Eight electrons in a two-dimensional parabolic dot

N = 8 electrons have H = Σ½(pᵢ² + rᵢ²) + ΣV(rᵢⱼ) on ℝ², in oscillator units, with V = 1/r for each of 28 pair distances r. The ratio of the oscillator length to the effective Bohr radius is thus 1. E is the ground-state energy.

Bounds are rounded outwards (lower ones down, upper ones up). Gaps come from the printed numbers.

Filling shells gives 2 × 1 + 4 × 2 + 2 × 3 = 16 for V = 0, of which 15 is internal. Keeping fractions x of the internal kinetic energy and y of the trap leaves 15√(xy).

Tangent: convexity in r² gives 1/r ≥ 3/(2 × 2.5) − r²/(2 × 2.5³). Over 28 pairs that uses 8 × 1/2.5³ = 0.51200 of the trap, so E ≥ 1 + 15√0.48800 + 42/2.5, at least 28.27.

Pairs: give them 0.3 of the kinetic energy and 0.68 of the trap, as 0.6p²/8 + 0.68r²/16 + 1/r each. Its levels are certified to be at least 0.7564 if even and 0.7718 if odd, and the Young diagram [2⁴] allows the most even pairs, (28 − 8)/2 = 10. So E ≥ 1 + 15√(0.7 × 0.32) + 10 × 0.7564 + 18 × 0.7718 ≥ 29.55. Giving them everything, as Hall and Post do, yields 29.15.

Onsager: centre a countercharge 8 on the centre of mass, ρ = 0, with surface density ∝ √(3.4² − ρ²). In the plane its potential is at least 6π(1 − ρ²/23.12)/3.4, and its self-energy is 19.2π/3.4. Spreading each electron on a sphere of radius 3.4/√24 costs at most √24/3.4. As field energy is positive, ΣV + 0.47958 × ½Σρᵢ² ≥ 1 × (26.611 − 11.527) up to rounding, so E ≥ 1 + 15√0.52042 + 15.084, at least 26.90.

From above, average the C(6, 2) determinants of least quanta at internal frequency Ω. By relative quanta q, with 1/r in units of √(πΩ/2):
q | pairs | ⟨1/r⟩ | product
0 | 49/8 | 1 | 6.125
1 | 153/10 | 1/2 | 7.650
2 | 63/20 | 1/2 | 1.575
3 | 33/10 | 3/8 | 1.238
4 | 1/8 | 3/8 | 0.047
The sum is 16.635, so the energy is 1 + 7.5(Ω + 1/Ω) + 20.849√Ω, and Ω = 0.6 gives E ≤ 34.15.

Relative to the shift 34.15 − 16, the gaps are 32% for the tangent, 25% for pairs and 40% for Onsager, so 29.55 ≤ E ≤ 34.15.

For other N:
N | free | tangent point | tangent bound | radius | Onsager | Ω | upper
4 | 6 | 2.1 | 9.05 | 3.1 | 7.96 | 0.66 | 10.64
7 | 13 | 2.4 | 22.55 | 3.3 | 21.09 | 0.6 | 27.16
9 | 19 | 2.55 | 34.34 | 3.45 | 33.15 | 0.59 | 41.63
16 | 44 | 3 | 88.44 | 3.95 | 91.35 | 0.54 | 109.32